Raising a lower bound with T1 and T2 operators, a few at a time: two C–H σ bonds and one lone pair of methyl hypochlorite, with one electron removed

Methyl hypochlorite (CH₃ClO, SMILES COCl). Bond lengths in Å: C–H4, C–H6 1.09. We keep 6 electrons in 5 delocalized RHF/6-31G orbitals, named by their main parts, and freeze the other 28. Filled in the mean field: 1 = σ(C–H4) + σ(C–H6), 2 = σ(C–H4) − σ(C–H6) − p(O), 3 = σ(C–H4) − σ(C–H6) + p(O). Empty: 4 = σ*(C–H4) + σ*(C–H6), 5 = σ*(C–H4) − σ*(C–H6).

Let a_p and b_p remove an up and a down electron from orbital p, and E_pq = a_p†a_q + b_p†b_q. Then H = Σ h_pq E_pq + ½ Σ (pq|rs) (E_pq E_rs − δ_qr E_ps) is defined by these rounded integrals, with h_pq = h_qp and (pq|rs) = (qp|rs) = (rs|pq). Any others are set to zero. That can drop small repulsion integrals, apart from their mean field, which we add to h. With that and the rounding, this H is only a model of the active space. Energies are in millihartree.
h11 = −2914, h22 = −2664, h33 = −2457, h44 = −1900, h55 = −1891, h14 = −298, h23 = −53, h25 = −180, h35 = −143
(11|11) = 610, (11|22) = 426, (11|33) = 386, (11|44) = 557, (11|55) = 516, (22|22) = 466, (22|33) = 467, (22|44) = 404, (22|55) = 436, (33|33) = 499, (33|44) = 370, (33|55) = 394, (44|44) = 543, (44|55) = 502, (55|55) = 543
(12|12) = 76, (13|13) = 65, (14|14) = 116, (15|15) = 52, (23|23) = 179, (24|24) = 35, (25|25) = 74, (34|34) = 38, (35|35) = 60, (45|45) = 108
(11|14) = 91, (11|23) = 126, (11|25) = 32, (11|35) = −3, (22|14) = 44, (22|23) = −35, (22|25) = 35, (22|35) = 48, (33|14) = 29, (33|23) = −94, (33|25) = 7, (33|35) = 48, (44|14) = 65, (44|23) = 114, (44|25) = 20, (44|35) = −13, (55|14) = 44, (55|23) = 104, (55|25) = 57, (55|35) = 19
(12|13) = 70, (12|15) = −25, (12|24) = −28, (12|34) = −32, (12|45) = 80, (13|15) = −28, (13|24) = −29, (13|34) = −33, (13|45) = 76, (14|23) = 3, (14|25) = 62, (14|35) = 55, (15|24) = 39, (15|34) = 40, (15|45) = −47, (23|25) = 22, (23|35) = −42, (24|34) = 35, (24|45) = −45, (25|35) = 52, (34|45) = −51

Here we take one electron away, and keep the same orbitals and geometry.

E₀ is the lowest energy of this finite-basis H for N↑ = 3 up and N↓ = 2 down electrons. Write u_p = a_p†a_p and d_p = b_p†b_p for the occupations. ⟨H⟩ is linear in the moments, the expectation values of normal-ordered products, which make up the reduced density matrices (RDMs). As H is real, we can take the state to be real, so that a product and its adjoint have the same moment. Minimizing ⟨H⟩ over all values of the moments that meet a chosen set of necessary conditions is a semidefinite program, and gives a lower bound (the variational 2-RDM method, or bootstrap).

The N-representability conditions that we impose are:
- Sum rules: ⟨(N↑ − 3)X⟩ = ⟨(N↓ − 2)X⟩ = 0, where X is 1, a_p†a_q or b_p†b_q.
- The square O†O has ⟨O†O⟩ ≥ 0 for every real combination O of the operators in a chosen basis, so that their moment matrix ⟨A†B⟩ is positive semidefinite. It has a block for each way of changing N↑ and N↓: a†a (with b†b and 1), a†b, b†a, aa, ba, bb, a†a†, a†b†, b†b†, a, b, a† and b†. Complete blocks give the P (pair), Q (hole pair) and G (particle–hole) conditions.

For a cubic operator O, the three-body terms cancel in the anticommutator {O†, O} = O†O + OO†, which we take as its square. So ⟨{O†, O}⟩ ≥ 0 is one more condition on the same moments (Erdahl). Cubic operators in the basis get blocks of their own, with entries ⟨{A†, B}⟩. The blocks are a†aa (with b†ba), b†bb (with a†ba), a†bb and b†aa, which if complete give the T2 condition, and aaa, baa, bba and bbb, which give T1.

This H is small enough to diagonalize, so we do that first. To make a trial state, we take the main kets of the exact lowest state, and optimize and round their amplitudes. This trial state, which we don't normalize, gives an upper bound. In its kets, pq creates the singlet pair a_p†b_q† + a_q†b_p†, pp creates a_p†b_p†, and a lone p creates a_p†.
ψ = 1000|11 22 3⟩ − 58|22 44 3⟩ − 47|11 35 2⟩ − 43|11 55 3⟩ − 37|11 33 2⟩ + 34|11 22 5⟩ − 33|22 34 1⟩ + 31|11 55 2⟩ + 26|12 45 3⟩ + 24|22 45 1⟩ − 24|22 55 3⟩ − 23|24 33 1⟩ + 20|11 44 2⟩ − 20|11 44 3⟩ − 18|22 33 5⟩ + 17|14 22 3⟩ + 12|11 33 5⟩ − 8|11 23 5⟩ − 6|14 22 5⟩ − 6|14 25 3⟩ + 5|35 44 2⟩ + 5|44 55 3⟩ − 4|33 45 1⟩ − 4|44 55 2⟩ + 3|33 44 2⟩ + 2|14 55 2⟩ − 2|15 23 4⟩ − 2|22 44 5⟩ + 2|33 55 2⟩ + 2|34 55 1⟩ + |23 44 5⟩
Its energy is U ≈ −9558.532, and its correlation energy, counted from the determinant of its most occupied natural orbitals, is 29. The orbitals hold 1.98, 1.98, 1.00, 0.02 and 0.02 electrons. By the gap we mean U minus the lower bound, and by a gain or loss a rise or fall of the lower bound. We also use E₀ to judge our progress and decide when to stop.

We start with every linear and quadratic operator in the basis. The bound is then −9560.096.

At each step we look for single operators or small groups that would rule out the current minimizer, and shortlist them, mainly by cheap estimates that use ψ. We try each candidate by solving again, and keep the one that raises the bound most per operator. Those that we show or work through are picked afterwards: the winner, and a sample that favours large gains and violations. Choices are made before rounding, and ties or very near ties are broken arbitrarily. Gains, losses and computed bounds follow from the rounded gaps, so a very small gain or loss shows as zero. Moments, matrix entries, weights and other diagnostics are each rounded from unrounded values, so they can disagree in the last digits, or show as zero when small. Numbers are computed in floating point unless they are called proved. Proved bounds are rounded outwards, and the windows between them come from the printed numbers, as do percentages. By the minimizer we mean the optimal moments, taken near their analytic centre if they aren't unique.

The dual solution is a certificate: it writes ⟨H⟩ as the bound plus nonnegative terms, such as weighted squares. A term's slack is its value in ψ, so the slacks add up to the gap and show where the bound, or ψ, falls short. In a tight certificate, an operator's square can therefore have a large weight only if the operator nearly annihilates ψ. A certificate's split into squares isn't unique, so squares that we quote in different places can come from different splits.

Step 1. The gap is 1.564. We try 24 candidates, and show 7.
Slack in each block or other part of the certificate, leaving out any that rounds to zero: a†a 0.90, a†b 0.14, b†a 0.02, ba 0.18, bb 0.14, a†a† 0.10, a†b† 0.08.
Terms with most slack, taking at most one from each block: the square of a1†a3 + 0.92 a4†a5 + 0.9 b4†b5 + 0.9 a1†a2 + … with weight 123 has 0.51; the square of b5b1 + 0.94 b4b2 − 0.09 b3b1 + … with weight 153 has 0.10.
The off-diagonal moments that lower the minimizer's energy most, relative to ψ, are ⟨a1†b1†b4a4⟩ = −0.062 (−0.058 in ψ; coefficient 232 in ⟨H⟩, counting every term with this moment), ⟨a2†b2†b5a5⟩ = −0.048 (−0.042 in ψ; coefficient 148 in ⟨H⟩) and ⟨a1†b1†b5a5⟩ = −0.031 (−0.024 in ψ; coefficient 104 in ⟨H⟩).
Gains from some candidates: a2†b2b1, a3†b2b1, a5†b3b1, a5†b5b1 and a5†b4b2 → 0.026; a4†b5b1, a4†b4b2, a5†b4b1, a5†b3b2 and a5†b5b2 → 0.073; b2†a3a1, b2†a5a1, b2†a4a2, b2†a4a3 and b3†a5a4 → 0.038; b1a5a1, b1a4a2, b2a5a3 and b5a5a3 → 0.056; b5b3a1, b5b4a2 and b5b4a3 → 0.009; b4b3a3, b4b1a4, b3b2a4, b5b1a5 and b4b2a5 → 0.111; b4b3a3, b4b1a4, b5b1a5 and b4b2a5 → 0.060.
A larger group can help where its members can't. So when progress is slow, we may also add many of a block's operators at once, and repeatedly drop those that the certificate needs least. Of the groups along the way that are small enough for one step (never over 14) and keep over 15% of the gain that the pruning starts with, we take the one that gains most per operator. Blocks that are hardly violated or lack fewer than four operators are left out. A dash means that the operators added gain too little to be worth pruning, or that pruning left no such group. In blocks a†aa and b†bb the pruning starts from only 64 of the missing operators.
block | lowest eigenvalue if complete | missing operators | gain from all | group left by pruning | its gain | per operator
a†aa | −0.0025 | 175 | 1.517 | u1a4, a1†a5a3, a3†a5a1, u3a4, d1a1, b1†b3a3, b1†b2a5, d2a1, b3†b1a5, b4†b1a4, b4†b2a5, b4†b3a5, b4†b5a5, b5†b2a4 | 0.044 | 0.0031
b†bb | −0.0025 | 175 | 1.515 | u1b4, a1†b3a3, a1†b2a5, a3†b1a5, a4†b2a5, a4†b3a5, a4†b5a5, a5†b4a3, d1b4, b1†b3b2, b2†b5b1, d2b4, b4†b5b3 | 0.084 | 0.0065
a†bb | −0.0014 | 50 | 0.864 | a1†b5b3, a2†b2b1, a2†b4b3, a3†b2b1, a3†b4b3, a4†b4b1, a4†b3b2, a4†b5b2, a5†b3b1, a5†b5b1, a5†b4b2 | 0.351 | 0.032
b†aa | −0.0014 | 50 | 0.861 | b1†a5a1, b1†a4a2, b1†a4a3, b1†a5a4, b2†a5a2, b3†a3a2, b4†a2a1, b4†a3a1, b4†a5a4, b5†a3a2 | 0.170 | 0.017
baa | −0.0015 | 50 | 1.232 | b1a2a1, b1a3a1, b3a4a1, b5a4a1, b4a5a1, b2a3a2, b4a4a2, b3a5a2, b5a5a2, b4a4a3, b3a5a3, b1a5a4, b4a5a4 | 0.511 | 0.039
bba | −0.0015 | 50 | 1.308 | – | – | –
We keep b1a2a1, b1a3a1, b3a4a1, b5a4a1, b4a5a1, b2a3a2, b4a4a2, b3a5a2, b5a5a2, b4a4a3, b3a5a3, b1a5a4 and b4a5a4.

Step 2. The gap is 1.053. We try 18 candidates, and show 6.
Slack by part: a†a 0.47, a†b 0.12, b†a 0.01, ba 0.12, bb 0.16, a†a† 0.02, a†b† 0.09, baa 0.06.
Gains from some candidates: b4a2a1 → 0.012; b1a5a1 → 0.027; b1a5a1 and b1a4a2 → 0.070; b2a5a2 → 0.014; b5a5a3 → 0.048; b5b3a3, b4b2a4 and b5b2a5 → 0.041.
We again add many operators at once and prune them. In blocks a†aa and b†bb the pruning starts from only 64 of the missing operators.
block | lowest eigenvalue if complete | missing operators | gain from all | group left by pruning | its gain | per operator
a†aa | −0.0024 | 175 | 1.006 | u1a5, u4a5, a5†a4a1, b1†b4a3, b2†b4a1, b2†b1a4, d2a5, b3†b4a1, d3a5, b4†b3a4, b4†b1a5, b5†b1a4, b5†b4a4, d5a5 | 0.050 | 0.0036
b†bb | −0.0021 | 175 | 1.004 | a1†b2a5, a4†b3a2, a4†b3a3, a4†b5a3, u4b4, a4†b3a5, a4†b5a5, a5†b3a4, u5b4, d1b4, b1†b3b2, b1†b5b2, b2†b5b1, d2b4 | 0.030 | 0.0021
a†bb | −0.0015 | 50 | 0.629 | a1†b5b3, a2†b2b1, a2†b4b3, a3†b2b1, a3†b4b3, a3†b5b4, a4†b4b1, a4†b5b2, a5†b3b1, a5†b5b1, a5†b4b2, a5†b4b3 | 0.306 | 0.026
b†aa | −0.0012 | 50 | 0.562 | b1†a5a1, b1†a4a2, b1†a4a3, b2†a5a2, b2†a5a3, b3†a4a1, b3†a5a2, b3†a5a3, b4†a5a4 | 0.157 | 0.017
baa | −0.0019 | 37 | 0.721 | b4a2a1, b4a3a1, b2a4a1, b1a5a1, b5a3a2, b1a4a3, b2a5a3, b5a5a3 | 0.352 | 0.044
bba | −0.0015 | 50 | 0.896 | b4b1a1, b5b2a1, b5b1a2, b4b2a2, b3b1a3, b5b1a3, b4b2a3, b4b1a4, b5b3a4, b2b1a5 | 0.257 | 0.026
We keep b5a5a3.

Step 3. The gap is 1.005. We try 17 candidates, and show 5.
Gains from some candidates: b2a4a1 → 0.002; b1a5a1 → 0.028; b1a5a1, b1a4a2 and b1a4a3 → 0.113; b1a5a1 and b1a4a3 → 0.079; b4b1a1, b3b1a3 and b5b1a3 → 0.047.
We again add many operators at once and prune them. In blocks a†aa and b†bb the pruning starts from only 64 of the missing operators.
block | lowest eigenvalue if complete | missing operators | gain from all | group left by pruning | its gain | per operator
a†aa | −0.0025 | 175 | 0.958 | u1a3, u1a5, u4a5, b2†b1a1, b2†b4a1, d2a3, d2a5, b3†b2a5, b4†b2a4, b4†b3a4, b4†b1a5, b5†b1a4, b5†b4a4, d5a5 | 0.029 | 0.0021
b†bb | −0.0022 | 175 | 0.956 | – | – | –
a†bb | −0.0016 | 50 | 0.607 | a1†b5b3, a2†b2b1, a2†b4b3, a3†b2b1, a3†b4b3, a3†b5b4, a4†b4b1, a4†b5b2, a5†b3b1, a5†b5b1, a5†b4b2, a5†b4b3 | 0.267 | 0.022
b†aa | −0.0012 | 50 | 0.538 | b1†a5a1, b1†a4a2, b1†a4a3, b1†a5a4, b2†a4a1, b2†a5a2, b2†a5a3, b3†a4a1, b3†a3a2, b3†a5a3, b4†a2a1, b4†a3a1, b4†a5a4, b5†a3a2 | 0.174 | 0.012
baa | −0.0020 | 36 | 0.673 | b4a2a1, b4a3a1, b2a4a1, b1a5a1, b5a3a2, b1a4a3, b2a5a3 | 0.304 | 0.043
bba | −0.0014 | 50 | 0.850 | b4b1a1, b5b2a1, b5b1a2, b4b2a2, b3b1a3, b5b1a3, b4b2a3, b5b3a4, b2b1a5 | 0.247 | 0.027
We keep b4a2a1, b4a3a1, b2a4a1, b1a5a1, b5a3a2, b1a4a3 and b2a5a3.

If a square averages to −v at the minimizer, forcing it up to zero should raise the bound by about kv²/2, where k is its stiffness. A new operator often gains more than that, since it allows other squares too. One extra solve gives the stiffness of every square: 1/k = gᵀ(∇²Φ)⁻¹g, where g is the gradient of that average with respect to the independent moments, and Φ = −μ Σ log det is the interior-point solver's barrier, summed over the blocks and scalar inequalities, at the central path's point with μ = gap/200.

Step 4. The gap is 0.701. We try 13 candidates, and show 5.
Terms with most slack: the square of b5b1 + 0.88 b4b2 + 0.16 b4b3 − 0.13 b3b1 + … with weight 223 has 0.14; the square of a1†a4 + 0.97 a2†a5 + 0.81 b1†b4 + 0.65 b2†b5 + … with weight 303 has 0.07; the square of b5a3 + 0.87 b4a1 − 0.84 b3a3 − 0.76 b3a2 + … with weight 33 has 0.05.
The minimizer has ⟨u4d5⟩ = 0.0030 (0.0022 in ψ) and ⟨u5d5⟩ = 0.0039 (0.0034 in ψ). For A = b5†a5a4 and B = b2†a5a4,
⟨{A†, A}⟩ = ⟨d5⟩ + ⟨u4u5⟩ − ⟨u4d5⟩ − ⟨u5d5⟩ = 0.00166
⟨{A†, B}⟩ = ⟨b2†b5⟩ − ⟨u4b2†b5⟩ − ⟨u5b2†b5⟩ = 0.0454, ⟨{B†, B}⟩ = ⟨d2⟩ + ⟨u4u5⟩ − ⟨u4d2⟩ − ⟨u5d2⟩ = 0.98
So O = A − 0.05B has ⟨{O†, O}⟩ = −0.00043, against 0.00020 in ψ.
Adding b2†a5a4 and b5†a5a4 would give the enlarged matrix the lowest eigenvalue −0.00044, whose eigenvector's square has stiffness 120000, which suggests a gain of 0.012. They gain 0.012, though neither helps alone.
Other candidates:
add | lowest eigenvector of the enlarged matrix | eigenvalue −v | eigenvector's square in ψ | k | kv²/2 | gain
a4†b4b1, a5†b3b1, a5†b5b1 | 0.6 a5†b3b1 − 0.6 a5†b5b1 − 0.5 a4†b4b1 | −0.00082 | 0.00016 | 200000 | 0.067 | 0.072
b3a3a2 | 0.6 b3a3a2 + 0.4 b2a5a3 + 0.4 b4a2a1 − 0.3 b1a5a1 + … | −0.00031 | 0.00014 | 410000 | 0.020 | 0.033
b1a4a2 | 0.6 b1a4a2 + 0.4 b1a5a1 + 0.4 b1a5a4 − 0.3 b2a5a3 + … | −0.00040 | 0.00015 | 330000 | 0.026 | 0.044
b2a5a2 | 0.6 b2a5a2 − 0.5 b1a5a4 + 0.5 b2a5a3 − 0.2 b4a4a2 + … | −0.00032 | 0.00010 | 220000 | 0.011 | 0.017
We keep b1a4a2. Since b1a4a2 takes an electron from the nearly empty orbital 4, and its adjoint puts an electron into the nearly full orbital 2, both nearly annihilate ψ, and its square averages to only 0.0027 there. The new certificate has b1a4a2 in the square of b1a4a2 + b1a5a1 + 0.7 b3a4a1 + 0.66 b1a4a3 + …, with weight 53, and its cross terms with b1a4a2 supply −70 of the coefficient −106 of ⟨a2†a3⟩ in ⟨H⟩.

Step 5. The gap is 0.657. We try 13 candidates, and show 6.
The minimizer has ⟨u4d5⟩ = 0.0029 (0.0022 in ψ) and ⟨u5d5⟩ = 0.0039 (0.0034 in ψ). For A = b5†a5a4, B = b2†a5a1 and C = b2†a5a4,
⟨{A†, A}⟩ = ⟨d5⟩ + ⟨u4u5⟩ − ⟨u4d5⟩ − ⟨u5d5⟩ = 0.00169
⟨{A†, B}⟩ = −⟨a1†b5†b2a4⟩ = −0.0019, ⟨{B†, B}⟩ = ⟨d2⟩ + ⟨u1u5⟩ − ⟨u1d2⟩ − ⟨u5d2⟩ = 0.009
⟨{A†, C}⟩ = ⟨b2†b5⟩ − ⟨u4b2†b5⟩ − ⟨u5b2†b5⟩ = 0.0453, ⟨{B†, C}⟩ = ⟨u5a1†a4⟩ − ⟨d2a1†a4⟩ = −0.013, ⟨{C†, C}⟩ = ⟨d2⟩ + ⟨u4u5⟩ − ⟨u4d2⟩ − ⟨u5d2⟩ = 0.98
So O = A + 0.1B − 0.04C has ⟨{O†, O}⟩ = −0.00055, against 0.000093 in ψ.
Adding b2†a5a1, b2†a5a4 and b5†a5a4 would give eigenvalue −0.00058 and stiffness 160000, so we expect 0.027. They gain 0.029, though none of them helps alone.
Other candidates:
add | eigenvector | −v | in ψ | k | kv²/2 | gain
a4†b3b1, a4†b5b1, a5†b4b1 | 0.9 a5†b4b1 + 0.3 a4†b5b1 − 0.3 a4†b3b1 | −0.00052 | 0.00012 | 240000 | 0.032 | 0.034
a4†b4b1, a5†b3b1, a5†b5b1 | 0.6 a5†b3b1 − 0.6 a4†b4b1 − 0.5 a5†b5b1 | −0.00089 | 0.00014 | 200000 | 0.079 | 0.075
b3a3a2 | 0.6 b3a3a2 + 0.5 b2a5a3 − 0.3 b1a5a1 − 0.3 b1a4a2 + … | −0.00030 | 0.000064 | 630000 | 0.028 | 0.044
b2a5a2 | 0.5 b2a5a2 − 0.5 b1a5a4 + 0.4 b2a5a3 − 0.3 b4a4a2 + … | −0.00021 | 0.000079 | 330000 | 0.007 | 0.024
b4b1a1, b3b1a3, b5b1a3 | 0.7 b3b1a3 − 0.6 b4b1a1 − 0.4 b5b1a3 | −0.00052 | 0.00036 | 200000 | 0.027 | 0.029
We keep b3a3a2. The new certificate has b3a3a2 in the square of b1a5a1 − 0.97 b4a2a1 − 0.87 b3a3a2 + 0.78 b1a4a2 + …, with weight 62.

Step 6. The gap is 0.613. We try 12 candidates, and show 6.
The minimizer has ⟨d1d4⟩ = 0.0008 (0.0014 in ψ) and ⟨u4d4⟩ = 0.0046 (0.0042 in ψ). For A = a4†b4b1, B = a5†b3b1 and C = a5†b4b2,
⟨{A†, A}⟩ = ⟨u4⟩ − ⟨u4d1⟩ − ⟨u4d4⟩ + ⟨d1d4⟩ = 0.00292
⟨{A†, B}⟩ = −⟨a4†b3†b4a5⟩ = 0.00160, ⟨{B†, B}⟩ = ⟨u5⟩ − ⟨u5d1⟩ − ⟨u5d3⟩ + ⟨d1d3⟩ = 0.0031
⟨{A†, C}⟩ = −⟨a4†b2†b1a5⟩ = 0.00458, ⟨{B†, C}⟩ = ⟨b1†b3†b4b2⟩ = −0.0013, ⟨{C†, C}⟩ = ⟨u5⟩ − ⟨u5d2⟩ − ⟨u5d4⟩ + ⟨d2d4⟩ = 0.0101
So O = A − 0.6B − 0.5C has ⟨{O†, O}⟩ = −0.00072, against 0.00044 in ψ.
Adding a4†b4b1, a5†b3b1 and a5†b4b2 would give eigenvalue −0.00046 and stiffness 200000, so we expect 0.021. They gain 0.021, though none of them helps alone.
Other candidates:
add | eigenvector | −v | in ψ | k | kv²/2 | gain
a4†b3b1, a4†b5b1, a5†b4b1 | 0.9 a5†b4b1 + 0.3 a4†b5b1 − 0.3 a4†b3b1 | −0.00043 | 0.00012 | 250000 | 0.023 | 0.028
a4†b4b1, a5†b3b1, a5†b5b1 | 0.6 a5†b3b1 − 0.6 a4†b4b1 − 0.5 a5†b5b1 | −0.00083 | 0.00012 | 220000 | 0.076 | 0.066
b2†a5a1, b2†a5a4, b5†a5a4 | b5†a5a4 + 0.1 b2†a5a1 − 0.04 b2†a5a4 | −0.00065 | 0.000059 | 140000 | 0.030 | 0.030
b2†a5a4, b5†a5a4 | b5†a5a4 − 0.05 b2†a5a4 | −0.00048 | 0.00019 | 120000 | 0.014 | 0.013
b2a5a2 | 0.6 b2a5a2 + 0.4 b1a4a2 − 0.3 b3a3a2 − 0.3 b1a5a4 + … | −0.00029 | 0.000054 | 620000 | 0.026 | 0.041
We keep b2a5a2. Since b2a5a2 takes an electron from the nearly empty orbital 5, and its adjoint puts an electron into the nearly full orbital 2, both nearly annihilate ψ, and its square averages to only 0.0033 there. The new certificate has b2a5a2 in the square of b3a4a1 + 0.91 b2a4a1 + 0.8 b3a5a2 + 0.6 b2a5a2 + …, with weight 108, and its cross terms with b2a5a2 supply all of the coefficient −106 of ⟨b2†b3⟩ in ⟨H⟩.

Step 7. The gap is 0.572. We try 12 candidates, and show 4.
Slack by part: a†a 0.17, a†b 0.06, ba 0.03, bb 0.18, a†b† 0.03, baa 0.10.
Gains from some candidates: a4†b3b1, a4†b5b1 and a5†b4b1 → 0.043; a4†b4b1, a5†b3b1 and a5†b5b1 → 0.070; b2†a5a1, b2†a5a4 and b5†a5a4 → 0.029; b2†a5a4 and b5†a5a4 → 0.013.
We again add many operators at once and prune them. In blocks a†aa and b†bb the pruning starts from only 64 of the missing operators.
block | lowest eigenvalue if complete | missing operators | gain from all | group left by pruning | its gain | per operator
a†aa | −0.0019 | 175 | 0.525 | u5a4, d1a1, b1†b2a2, b1†b2a3, d1a4, b1†b2a5, d2a1, d2a4, b2†b1a5, b4†b5a2, b4†b5a3, b4†b5a5, b5†b3a4, b5†b4a5 | 0.046 | 0.0033
b†bb | −0.0016 | 175 | 0.524 | a4†b4a1, a5†b5a1, u5b4, d1b4, b1†b3b2, b2†b3b1, b2†b5b1, d2b4, d4b1, b4†b5b3, d5b1, b5†b4b2, b5†b4b3, d5b4 | 0.030 | 0.0021
a†bb | −0.0012 | 50 | 0.390 | a4†b4b1, a5†b3b1, a5†b5b1 | 0.070 | 0.023
b†aa | −0.00074 | 50 | 0.191 | b1†a5a1, b1†a4a2, b1†a4a3, b1†a5a4, b2†a4a1, b2†a5a1, b2†a5a2, b2†a5a4, b3†a3a2, b4†a2a1, b4†a3a1, b4†a5a4, b5†a3a2, b5†a5a4 | 0.076 | 0.0054
baa | −0.0011 | 26 | 0.240 | b5a2a1, b2a3a1, b5a3a1, b5a5a1, b1a3a2, b3a4a3, b5a4a3, b2a5a4, b3a5a4, b5a5a4 | 0.135 | 0.014
bba | −0.0012 | 50 | 0.462 | b4b1a1, b3b2a1, b2b1a2, b3b1a2, b5b1a2, b4b2a2, b3b1a3, b5b1a3, b4b2a3, b5b3a4 | 0.265 | 0.027
We keep b4b1a1, b3b2a1, b2b1a2, b3b1a2, b5b1a2, b4b2a2, b3b1a3, b5b1a3, b4b2a3 and b5b3a4.

Step 8. The gap is 0.307. We try 22 candidates.
Slack by part: a†a 0.139, a†b 0.035, b†a 0.001, ba 0.007, bb 0.013, a†a† 0.001, a†b† 0.021, baa 0.060, bba 0.030.
Terms with most slack: the square of b1†b4 + 0.99 a1†a4 + 0.98 a2†a5 + 0.67 b2†b5 + … with weight 270 has 0.06; the square of b5b1a2 + 0.67 b4b2a2 + 0.24 b3b1a2 − 0.16 b4b1a1 + … with weight 213 has 0.022; the square of b4a4a2 + 0.95 b4a5a1 + 0.85 b1a5a4 + 0.74 b3a5a3 + … with weight 101 has 0.021.
As a check, we then solve for each operator not yet in block bba, with these gains: b2b1a1 → 0.000; b3b1a1 → 0.000; b5b1a1 → 0.000; b4b2a1 → 0.000; b5b2a1 → 0.014; b4b3a1 → 0.000; b5b3a1 → 0.003; b5b4a1 → 0.000; b4b1a2 → 0.000; b3b2a2 → 0.000; b5b2a2 → 0.000; b4b3a2 → 0.003; b5b3a2 → 0.000; b5b4a2 → 0.000; b2b1a3 → 0.003; b4b1a3 → 0.000; b3b2a3 → 0.000; b5b2a3 → 0.000; b4b3a3 → 0.002; b5b3a3 → 0.000; b5b4a3 → 0.003; b2b1a4 → 0.000; b3b1a4 → 0.000; b4b1a4 → 0.007; b5b1a4 → 0.000; b3b2a4 → 0.003; b4b2a4 → 0.000; b5b2a4 → 0.007; b4b3a4 → 0.000; b5b4a4 → 0.000; b2b1a5 → 0.021; b3b1a5 → 0.001; b4b1a5 → 0.000; b5b1a5 → 0.002; b3b2a5 → 0.000; b4b2a5 → 0.000; b5b2a5 → 0.000; b4b3a5 → 0.001; b5b3a5 → 0.000; b5b4a5 → 0.016.
The best of these is also the best of our candidates. We keep b2b1a5.

Step 9. The gap is 0.286. We try 21 candidates, and show 6.
The minimizer has ⟨u4d5⟩ = 0.0030 (0.0022 in ψ). For A = b5†a5a4 and B = b2†a5a4,
⟨{A†, A}⟩ = ⟨d5⟩ + ⟨u4u5⟩ − ⟨u4d5⟩ − ⟨u5d5⟩ = 0.00189
⟨{A†, B}⟩ = ⟨b2†b5⟩ − ⟨u4b2†b5⟩ − ⟨u5b2†b5⟩ = 0.0455, ⟨{B†, B}⟩ = ⟨d2⟩ + ⟨u4u5⟩ − ⟨u4d2⟩ − ⟨u5d2⟩ = 0.98
So O = A − 0.05B has ⟨{O†, O}⟩ = −0.00021, against 0.00020 in ψ.
Adding b2†a5a4 and b5†a5a4 would give eigenvalue −0.00023 and stiffness 140000, so we expect 0.004. They gain 0.003, though neither helps alone.
Other candidates:
add | eigenvector | −v | in ψ | k | kv²/2 | gain
b2†a5a1, b2†a5a4, b5†a5a4 | b5†a5a4 + 0.1 b2†a5a1 − 0.04 b2†a5a4 | −0.00039 | 0.000059 | 170000 | 0.013 | 0.012
b5b1a1, b2b1a4, b4b3a4 | b2b1a4 − 0.2 b5b1a1 − 0.03 b4b3a4 | −0.00044 | 0.00013 | 110000 | 0.011 | 0.010
b5b2a1 | 0.5 b5b1a3 + 0.5 b5b2a1 + 0.4 b5b1a2 + 0.4 b4b2a3 + … | −0.00010 | 0.000057 | 890000 | 0.004 | 0.006
b4b3a3 | 0.5 b3b1a3 − 0.5 b2b1a5 − 0.4 b5b1a3 − 0.1 b4b3a3 + … | −0.000043 | 0.000044 | 2000000 | 0.002 | 0.005
b5b4a5 | 0.6 b5b1a2 − 0.4 b4b1a1 + 0.4 b5b1a3 + 0.021 b5b4a5 + … | −0.00014 | 0.000028 | 1100000 | 0.011 | 0.018
We keep b5b4a5.

In tables, O combines the new operators, and perhaps some already in the basis, so that its square has a negative average at the minimizer.

Steps 10 to 14, showing only what we keep:
step | gap | add | O | ⟨{O†, O}⟩ | in ψ | gain
10 | 0.268 | b5b2a1 | b5b1a2 + 0.9 b4b2a2 + 0.6 b5b2a1 + 0.4 b4b2a3 + 0.33 b5b1a3 − 0.03 b5b3a4 | −0.000086 | 0.00016 | 0.010
11 | 0.258 | b5b3a1, b4b3a3, b5b2a4, b5b1a5, b4b2a5 | b4b3a3 − b4b2a5 − 0.8 b5b1a5 + 0.6 b5b3a1 − 0.5 b2b1a5 − 0.3 b5b2a4 | −0.00048 | 0.00065 | 0.051
12 | 0.207 | b4b1a4 | b4b1a1 + 0.6 b4b1a4 − 0.4 b4b2a3 − 0.3 b4b2a2 − 0.3 b2b1a5 − 0.1 b5b1a5 | −0.000077 | 0.00027 | 0.014
13 | 0.193 | b3b2a4, b3b1a5 | (no short one found with round coefficients and a sizeable violation) | – | – | 0.014
14 | 0.179 | b4b3a2, b5b4a2 | (no short one found with round coefficients and a sizeable violation) | – | – | 0.015

With 47 operators added, the bound is −9558.696 and the gap is 0.164. We stop here to keep the program small.

To judge what completing one block would gain, we can add up kv²/2 over the negative eigenvectors that it would have at the last minimizer:
block | lowest eigenvalue | Σ kv²/2 | gain
a†aa | −0.00030 | 0.21 | 0.118
b†bb | −0.00026 | 0.19 | 0.116
a†bb | −0.00021 | 0.025 | 0.035
b†aa | −0.00016 | 0.018 | 0.031
aaa | 0 | 0 | 0.000
baa | −0.00019 | 0.028 | 0.034
bba | −0.00024 | 0.033 | 0.054
bbb | 0 | 0 | 0.000
Completing every cubic block would leave a gap of 0.040.

To see which of the first 13 choices still matter, we take each out of the final basis in turn:
operators | gain when added | loss if removed now
b1a2a1, b1a3a1, b3a4a1, b5a4a1, b4a5a1, b2a3a2, b4a4a2, b3a5a2, b5a5a2, b4a4a3, b3a5a3, b1a5a4, b4a5a4 | 0.511 | 0.465
b5a5a3 | 0.048 | 0.019
b4a2a1, b4a3a1, b2a4a1, b1a5a1, b5a3a2, b1a4a3, b2a5a3 | 0.304 | 0.124
b1a4a2 | 0.044 | 0.024
b3a3a2 | 0.044 | 0.017
b2a5a2 | 0.041 | 0.018
b4b1a1, b3b2a1, b2b1a2, b3b1a2, b5b1a2, b4b2a2, b3b1a3, b5b1a3, b4b2a3, b5b3a4 | 0.265 | 0.247
b2b1a5 | 0.021 | 0.018
b5b4a5 | 0.018 | 0.019
b5b2a1 | 0.010 | 0.015
b5b3a1, b4b3a3, b5b2a4, b5b1a5, b4b2a5 | 0.051 | 0.072
b4b1a4 | 0.014 | 0.015
b3b2a4, b3b1a5 | 0.014 | 0.018

A cheaper search takes the candidate with the highest score per operator at each step, without trying the others. Let −v be the lowest eigenvalue that the candidate's block would have at the minimizer, and s the average in ψ of that eigenvector's square. From the same start, each score picks up to 13 operators, and stops sooner if it finds no candidate that fits. These are its picks, and the gap after each:
By the violation v: b4b3a3, b4b1a4, b5b1a5 and b4b2a5 → 1.504; b2b1a5 and b3b1a5 → 1.448; b4b1a1 and b4b3a5 → 1.399; b3b2a4 and b5b2a4 → 1.299; b5b4a2 → 1.202; b5b4a5 → 1.182; b2b1a3 → 1.164.
By the relative violation v/(v + s): a4†b5b1, a4†b4b2, a5†b4b1 and a5†b3b2 → 1.515; a5†b5b2 → 1.491; a1†b2b1 → 1.483; a4†b3b1 → 1.474; a2†b5b3 → 1.414; a1†b4b3 → 1.389; a4†b2b1 → 1.344; a1†b5b4 → 1.331; a3†b5b3 → 1.314; a3†b4b1 → 1.304.
By their product v²/(v + s): a4†b5b1, a4†b4b2, a5†b4b1 and a5†b3b2 → 1.515; a2†b5b3, a4†b3b1 and a5†b5b2 → 1.422; b2b1a4 and b4b3a4 → 1.402; b5b1a1 → 1.382; a4†b4b3, a4†b5b4 and a5†b5b3 → 1.342.
By the estimate kv²/2, capped at gap × v/(v + s): b1a5a1, b1a4a2, b2a5a3 and b5a5a3 → 1.508; b4a5a1, b4a4a2, b3a5a2 and b4a4a3 → 1.411; b1a3a1, b3a5a3, b1a5a4 and b4a5a4 → 1.259; b5a4a1 → 1.182.
The search above, which also added many operators at once and pruned them, left 1.053 after 13 operators.

The sum-of-squares certificate for the conditions that we chose, rounded to rational numbers and verified in exact arithmetic, proves E₀ ≥ −9558.696. These are some of its main squares:
weight | operator | slack
349 | b4a5a1 + 0.77 b4a4a2 + 0.54 b5a4a1 + 0.37 b5a5a2 + … | 0.006
229 | b5b1a2 + 0.59 b4b2a2 + 0.27 b3b1a2 + 0.17 b3b2a1 + … | 0.008
227 | b3a4a1 + 0.53 b3a5a3 − 0.53 b5a4a1 − 0.29 b5a5a2 + … | 0.003
182 | b3a5a2 + 0.68 b4a4a3 − 0.6 b5a5a2 − 0.46 b5a5a3 + … | 0.001
164 | b1a5a4 − 0.46 b5a5a3 − 0.45 b5a4a1 + 0.41 b4a4a2 + … | 0.004
132 | b5b1a3 + 0.78 b4b2a3 − 0.47 b3b1a2 − 0.43 b3b1a3 + … | 0.004

With the trial state, we have proved −9558.696 ≤ E₀ ≤ −9558.532, a window of 0.164, or 0.57% of ψ's correlation energy. Our earlier diagonalization gave E₀ ≈ −9558.572, so the lower bound is off by 0.124 and the upper by 0.040.